Adsorbed layer on the checkerboard lattice, with a hard core, V₂′, V₃, V₄ and V₅

The infinite checkerboard lattice consists of the integer points (x, y) with x + y odd, with metric R² = x² + y². Only symmetries that also keep the grid of points with x and y both even count. Each site has an occupation n = 0 or 1, and H = Σ V nᵢnⱼ, counting each pair once, with couplings labelled by symmetry class. No two particles may form a pair of class 1 or 2. The particles model adatoms on the bridge sites of an fcc(100) face, ignoring any lower symmetry of the substrate.

class | R² | example | pairs per site
1 | 2 | (1,0) to (0,1) | 2
2 | 4 | (−1,0) to (1,0) | 1
2′ | 4 | (0,1) to (2,1) | 1
3 | 8 | (−1,0) to (1,2) | 2
4 | 10 | (3,0) to (0,1) | 4
5 | 16 | (−3,0) to (1,0) | 1

Bound the least energy per site E₀ at each coverage θ from 0 to close packing, for (V₂′, V₃, V₄, V₅) = (12, 4, 1, 1), (5, 3, 1, 1), (8, 1, 1, 2), (6, 5, 2, 1), (10, 4, 1, −2), (12, 7, 3, 1), (5, 4, 4, 5), (4, 1, 1, −1) and (12, 5, 6, 3).

With spatial averages θ = ⟨n⟩ and P = ⟨nᵢnⱼ⟩, the energy per site is E = V₂′P₂′ + 2V₃P₃ + 4V₄P₄ + V₅P₅. An inequality that holds in every state of a small cluster can be averaged over all the cluster's symmetry images. That makes it a linear constraint on these moments in any configuration, periodic or not. Below, a, b, c, … are the values on a cluster's sites, in order, and brackets give the classes of their pairs. Coexisting domains of two structures attain the chord between their points (θ, E). Kanamori's method proves a chord to be E₀ by writing E minus the chord as a sum of nonnegative terms.

For (12, 4, 1, 1), E = 12P₂′ + 8P₃ + 4P₄ + P₅. A search of periodic cells suggests these structures, with moments (θ, P₂′, P₃, P₄, P₅):
I: the empty lattice; (0, 0, 0, 0, 0); E = 0
II: particles only where 2x + y ≡ 1 mod 8 (8-site cell); (1/8, 0, 0, 0, 0); E = 0
III: particles only where 2x − y ≡ 0 mod 5 (10-site √5×√5 cell); (1/5, 0, 0, 1/10, 0); E = 2/5
IV: particles only where 3x + y ≡ 1 mod 8 (8-site cell); (1/4, 0, 1/8, 1/8, 0); E = 3/2

Chord I–II is exact, as E = 12P₂′ + 8P₃ + 4P₄ + P₅ ≥ 0.
On the 8-site cluster a (0,−1), b (2,−1), c (−1,0), d (1,0), e (3,0), f (0,1), g (2,1), k (1,2) [ac, ad, af, bd, be, bg, cd, cf, de, df, dg, eg, fk, gk excluded; ab, dk, fg in class 2′; ag, bf, ck, ek in 3; ae, ak, bc, bk, cg, ef in 4; ce in 5], the integer N = a+b+c+d+e+f+g+k has ⟨N⟩ = 8θ and ⟨N²⟩ = 8θ + 6P₂′ + 8P₃ + 12P₄ + 2P₅, so (N−1)(N−2) ≥ 0 gives L₁ = 1 − 8θ + 3P₂′ + 4P₃ + 6P₄ + P₅ ≥ 0.
Chord II–III is exact, as E − ((16/3)θ − 2/3) = (2/3)L₁ + 10P₂′ + (16/3)P₃ + (1/3)P₅ ≥ 0.
On the triangle a (0,−1), b (3,0), c (0,1) [ac excluded; ab, bc in 4], (a−b+c)(a−b+c−1) ≥ 0 gives L₂ = θ − 2P₄ ≥ 0.
On a (0,−1), b (−1,0), c (1,0), d (0,1), e (2,1), f (1,2) [ab, ac, ad, bc, bd, cd, ce, df, ef excluded; cf, de in 2′; ae, bf in 3; af, be in 4], N = a+b+c+d+e+f has ⟨N⟩ = 6θ and ⟨N²⟩ = 6θ + 4P₂′ + 4P₃ + 4P₄, so (N−1)(N−2) ≥ 0 gives L₃ = 1 − 6θ + 2P₂′ + 2P₃ + 2P₄ ≥ 0.
Chord III–IV is exact, as E − (22θ − 4) = 2L₂ + 4L₃ + 4P₂′ + P₅ ≥ 0.
On the square a (0,−1), b (−1,0), c (1,0), d (0,1) [all pairs excluded], only one particle fits, so L₄ = 1 − 4θ ≥ 0.
Also 1/4 − θ = (1/4)L₄, so IV is close-packed.

So at chemical potential μ the ground state has θ = 1/8 for 0 < μ < 16/3 and θ = 1/5 for 16/3 < μ < 22. A linear program at fixed θ also bounds E₀, starting from the range that the one-site moment leaves each term alone (Fréchet's inequalities). The table gives its bound at the θ of II, III and IV as larger clusters are admitted, and the worst gap there, relative to |E| = 3/2 of IV.

θ | 1/8 | 1/5 | 1/4 | gap
each term alone (Fréchet) | 0 | 0 | 0 | 100%
plus L on ≤ 3 sites | 0 | 0 | 0 | 100%
plus L on ≤ 4 sites | 0 | 0 | 0 | 100%
plus L on ≤ 6 sites | 0 | 2/5 | 3/2 | 0
plus L on ≤ 8 sites | 0 | 2/5 | 3/2 | 0

For (5, 3, 1, 1), E = 5P₂′ + 6P₃ + 4P₄ + P₅. The candidates are:
I: θ = 0, E = 0
II: θ = 1/8, E = 0
III: θ = 1/5, E = 2/5
V: particles only at (3,0), (−2,1), (0,1), (3,2), with periods (4,4), (4,−4) (16-site 2√2×2√2 cell); (1/4, 1/8, 0, 1/8, 0); E = 9/8

Chord I–II is exact, as E = 5P₂′ + 6P₃ + 4P₄ + P₅ ≥ 0.
Chord II–III is exact, as E − ((16/3)θ − 2/3) = (2/3)L₁ + 3P₂′ + (10/3)P₃ + (1/3)P₅ ≥ 0.
Chord III–V is exact, as E − ((29/2)θ − 5/2) = (1/2)L₂ + (5/2)L₃ + P₃ + P₅ ≥ 0.
So θ = 1/8 for 0 < μ < 16/3 and θ = 1/5 for 16/3 < μ < 29/2. At θ = 1/4 the linear program's bound, with Fréchet's inequalities always kept, drops from 9/8 to 1 without L₂ and 3/4 without L₃. No other single L matters there.

For (8, 1, 1, 2), E = 8P₂′ + 2P₃ + 4P₄ + 2P₅. The candidates are:
I: θ = 0, E = 0
II: θ = 1/8, E = 0
VI: particles only where 2x + y ≡ 1 mod 6 (6-site cell); (1/6, 0, 1/12, 0, 0); E = 1/6
IV: θ = 1/4, E = 3/4

Chord I–II is exact, as E = 8P₂′ + 2P₃ + 4P₄ + 2P₅ ≥ 0.
Chord II–VI is exact, as E − (4θ − 1/2) = (1/2)L₁ + (13/2)P₂′ + P₄ + (3/2)P₅ ≥ 0.
On a (0,−1), b (2,−1), c (−1,0), d (1,0), e (3,0), f (0,1), g (2,1) [ac, ad, af, bd, be, bg, cd, cf, de, df, dg, eg excluded; ab, fg in 2′; ag, bf in 3; ae, bc, cg, ef in 4; ce in 5], N = a+b+c+d+e+f+g has ⟨N⟩ = 7θ and ⟨N²⟩ = 7θ + 4P₂′ + 4P₃ + 8P₄ + 2P₅, so (N−1)(N−2) ≥ 0 gives L₅ = 1 − 7θ + 2P₂′ + 2P₃ + 4P₄ + P₅ ≥ 0.
Chord VI–IV is exact, as E − (7θ − 1) = L₅ + 6P₂′ + P₅ ≥ 0.
So θ = 1/8 for 0 < μ < 4 and θ = 1/6 for 4 < μ < 7. At θ = 1/4 the linear program's bound drops from 3/4 to 1/2 without L₅. No other single L matters there.

For (6, 5, 2, 1), E = 6P₂′ + 10P₃ + 8P₄ + P₅. The candidates are:
I: θ = 0, E = 0
II: θ = 1/8, E = 0
VII: particles only where 3x + y ≡ 1 mod 12 (12-site cell); (1/6, 0, 0, 1/24, 1/12); E = 5/12
III: θ = 1/5, E = 4/5
VIII: particles only where y ≡ 1 mod 4 (4-site cell); (1/4, 1/4, 0, 0, 1/4); E = 7/4

Chord I–II is exact, as E = 6P₂′ + 10P₃ + 8P₄ + P₅ ≥ 0.
On a (0,−1), b (2,−1), c (−1,0), d (1,0), e (3,0), f (0,1), g (2,1), k (−1,2), l (1,2), m (0,3), add these lines, whose means follow the arrows:
  −(a + b + c + d + f + g + k + l) → −8θ
  ab + ck + dl + fg → 4P₂′
  ag + bf + cl + dk → 4P₃
  ae + ak + al + bc + bl + cg + cm + gk → 8P₄
  bk − em → 0, in a further class 6, with R² = 18
Over 53 allowed states the least sum is −1, so L₆ = 1 − 8θ + 4P₂′ + 4P₃ + 8P₄ ≥ 0.
Chord II–VII is exact, as E − (10θ − 5/4) = L₁ + (1/4)L₆ + 2P₂′ + 5P₃ ≥ 0.
On a (0,−1), b (−3,0), c (1,0), d (0,1) [ac, ad, cd excluded; ab, bd in 4; bc in 5], N = a−b+c+d has ⟨N⟩ = 2θ and ⟨N²⟩ = 4θ − 4P₄ − 2P₅, so N(N−1) ≥ 0 gives L₇ = θ − 2P₄ − P₅ ≥ 0.
Chord VII–III is exact, as E − ((23/2)θ − 3/2) = (3/2)L₁ + (1/2)L₇ + (3/2)P₂′ + 4P₃ ≥ 0.
Chord III–VIII is exact, as E − (19θ − 3) = 3L₅ + 2L₇ + 4P₃ ≥ 0.
So θ = 1/8 for 0 < μ < 10, θ = 1/6 for 10 < μ < 23/2 and θ = 1/5 for 23/2 < μ < 19. At θ = 1/4 the linear program's bound drops from 7/4 to 5/3 without L₅. No other single L matters there.

For (10, 4, 1, −2), E = 10P₂′ + 8P₃ + 4P₄ − 2P₅. The candidates are:
I: θ = 0, E = 0
IX: particles only at (0,1), with periods (4,0), (0,4) (8-site 2×2 cell); (1/8, 0, 0, 0, 1/8); E = −1/4
VII: θ = 1/6, E = 0
III: θ = 1/5, E = 2/5
X: particles only at (0,1), with periods (2,2), (2,−2) (4-site √2×√2 cell); (1/4, 0, 1/4, 0, 1/4); E = 3/2

Chord I–IX is exact, as E + 2θ = 2L₇ + 10P₂′ + 8P₃ + 8P₄ ≥ 0.
Chord IX–VII is exact, as E − (6θ − 1) = L₆ + 2L₇ + 6P₂′ + 4P₃ ≥ 0.
Chord VII–III is exact, as E − (12θ − 2) = 2L₁ + 4L₇ + 4P₂′ ≥ 0.
Chord III–X is exact, as E − (22θ − 4) = 4L₃ + 2L₇ + 2P₂′ ≥ 0.
So θ = 1/8 for −2 < μ < 6, θ = 1/6 for 6 < μ < 12 and θ = 1/5 for 12 < μ < 22. At θ = 1/4 the linear program's bound drops from 3/2 to 1 without L₇. No other single L matters there.

For (12, 7, 3, 1), E = 12P₂′ + 14P₃ + 12P₄ + P₅. The candidates are:
I: θ = 0, E = 0
II: θ = 1/8, E = 0
VII: θ = 1/6, E = 7/12
III: θ = 1/5, E = 6/5
V: θ = 1/4, E = 3

Chord I–II is exact, as E = 12P₂′ + 14P₃ + 12P₄ + P₅ ≥ 0.
Chord II–VII is exact, as E − (14θ − 7/4) = L₁ + (3/4)L₆ + 6P₂′ + 7P₃ ≥ 0.
Chord VII–III is exact, as E − ((37/2)θ − 5/2) = (5/2)L₁ + (3/2)L₇ + (9/2)P₂′ + 4P₃ ≥ 0.
Chord III–V is exact, as E − (36θ − 6) = 6L₅ + 6L₇ + 2P₃ + P₅ ≥ 0.
So θ = 1/8 for 0 < μ < 14, θ = 1/6 for 14 < μ < 37/2 and θ = 1/5 for 37/2 < μ < 36.

For (5, 4, 4, 5), E = 5P₂′ + 8P₃ + 16P₄ + 5P₅. The candidates are:
I: θ = 0, E = 0
II: θ = 1/8, E = 0
VI: θ = 1/6, E = 2/3
XI: particles only at (0,1), (2,1), (4,1), (−1,4), with periods (6,0), (0,6) (18-site 3×3 cell); (2/9, 1/6, 0, 1/18, 0); E = 31/18
VIII: θ = 1/4, E = 5/2

Chord I–II is exact, as E = 5P₂′ + 8P₃ + 16P₄ + 5P₅ ≥ 0.
On the sites of L₆, add:
  −(a + c + d + e + f + g + l + m) → −8θ
  dl + fg → 2P₂′
  ag + cl + el + gm → 4P₃
  ae + ak + al + bc + cg + cm + dm + ef → 8P₄
  am + ce → 2P₅
  em − bk → 0, in class 6
Over 53 allowed states the least sum is −1, so L₈ = 1 − 8θ + 2P₂′ + 4P₃ + 8P₄ + 2P₅ ≥ 0.
Chord II–VI is exact, as E − (16θ − 2) = L₁ + L₈ + 2P₄ + 2P₅ ≥ 0.
Chord VI–XI is exact, as E − (19θ − 5/2) = L₅ + (3/2)L₈ + P₅ ≥ 0.
On a (0,−1), b (−1,0), c (1,0), d (3,0), e (0,1) [ab, ac, ae, bc, be, cd, ce excluded; ad, de in 4; bd in 5], N = a+b+c+d+e has ⟨N⟩ = 5θ and ⟨N²⟩ = 5θ + 4P₄ + 2P₅, so (N−1)(N−2) ≥ 0 gives L₉ = 1 − 5θ + 2P₄ + P₅ ≥ 0.
Chord XI–VIII is exact, as E − (28θ − 9/2) = 2L₅ + (1/2)L₈ + 2L₉ + 2P₃ ≥ 0.
So θ = 1/8 for 0 < μ < 16, θ = 1/6 for 16 < μ < 19 and θ = 2/9 for 19 < μ < 28. At θ = 1/4 the linear program's bound drops from 5/2 to 9/4 without L₉. No other single L matters there.

For (4, 1, 1, −1), E = 4P₂′ + 2P₃ + 4P₄ − P₅. The candidates are:
I: θ = 0, E = 0
IX: θ = 1/8, E = −1/8
X: θ = 1/4, E = 1/4

Chord I–IX is exact, as E + θ = L₇ + 4P₂′ + 2P₃ + 6P₄ ≥ 0.
Chord IX–X is exact, as E − (3θ − 1/2) = (1/2)L₆ + L₇ + 2P₂′ + 2P₄ ≥ 0.
So θ = 1/8 for −1 < μ < 3.

For (12, 5, 6, 3), E = 12P₂′ + 10P₃ + 24P₄ + 3P₅. The candidates are:
I: θ = 0, E = 0
II: θ = 1/8, E = 0
VI: θ = 1/6, E = 5/6
X: θ = 1/4, E = 13/4

Chord I–II is exact, as E = 12P₂′ + 10P₃ + 24P₄ + 3P₅ ≥ 0.
Chord II–VI is exact, as E − (20θ − 5/2) = (5/2)L₁ + (9/2)P₂′ + 9P₄ + (1/2)P₅ ≥ 0.
Chord VI–X is exact, as E − (29θ − 4) = 3L₅ + L₆ + 2P₂′ + 4P₄ ≥ 0.
So θ = 1/8 for 0 < μ < 20 and θ = 1/6 for 20 < μ < 29.

The searches whose results were kept took 0.2 s, with candidate clusters and inequalities already listed.